Three different atoms in a one-dimensional trap

Atoms A, B and C of masses 6, 3 and 1 move on a continuous line, each in a harmonic trap with ħ = ω = 1. Pairs repel by gδ(x − x′), with g(AB) = 0, g(AC) = 5 and g(BC) = 10. E is the third level of odd parity of the internal motion, without the centre of mass's ½.

Bounds are rounded outwards (lower ones down, upper ones up). Gaps come from the printed numbers.

In mass-scaled coordinates this is a plane oscillator, where a pair of reduced mass μ makes a δ line of strength γ = g√μ: 5√(6/7) = 4.6291 for AC and 10√(3/4) = 8.6603 for BC. Each ordering fills a wedge of angle φ, with cos²φ = 2 × (6/7)/6² = 1/21 (77.40°) for BAC, cos²φ = 2 × (3/4)/3² = 1/6 (65.91°) for ABC and cos²φ = (6/7) × (3/4)/1² = 9/14 (36.70°) for ACB. Free levels are 2, 2, 4, 4, 4, 4, 6, 6, …, and hard cores on all three pairs give 3 + 180°/77.40° in BAC, so 4 ≤ E ≤ 5.326.

Weinstein weakens each line by letting it act on only n Hermite modes. With G their free resolvent, each negative eigenvalue of 1/γ + G(ε) is a level lifted above ε. One mode for each line lifts this level by less than 0.01.

Rayleigh–Ritz with polynomials in each wedge's polar coordinates gives upper bounds. Gaps are relative to the shift from 4, about 0.167.
n | trial functions | lower | upper | gap | time
1 | hard cores | 4.00 | 5.33 | 796% | 70 ms
2 | 18 | 4.15 | 4.47 | 192% | 70 ms
4 | 60 | 4.1655 | 4.1677 | 1.3% | 0.096 s
8 | 126 | 4.16704 | 4.16749 | 0.27% | 0.17 s
16 | 270 | 4.167368 | 4.167465 | 0.058% | 0.42 s
32 | 432 | 4.167442 | 4.167464 | 0.013% | 1.2 s
So 4.167442 ≤ E ≤ 4.167464. Eight modes give 4.000 without AC (whose trial ⟨V⟩ is 0.037) and 4.000 without BC (whose trial ⟨V⟩ is 0.019).

The same methods enclose the other low levels of this symmetry.
level | free | bounds (lower at n = 8) | all cores hard
lowest | 2 | [2.18202, 2.18220] | 1 + 180°/77.40° ≈ 3.326 in BAC
second | 2 | [3.374461, 3.374504] | 1 + 180°/65.91° ≈ 3.731 in ABC
fourth | 4 | [4.633718, 4.633721] | 1 + 360°/77.40° ≈ 5.651 in BAC
fifth | 4 | [5.220718, 5.220761] | 3 + 180°/65.91° ≈ 5.731 in ABC
sixth | 4 | [5.37728, 5.37743] | 1 + 180°/36.70° ≈ 5.905 in ACB

Scaling all couplings:
g(AC), g(BC) | lower at n = 16 | upper
0.5, 1 | 4.0426445 | 4.0426450
2.5, 5 | 4.125867 | 4.125892
10, 20 | 4.20118 | 4.20146
50, 100 | 4.24139 | 4.24237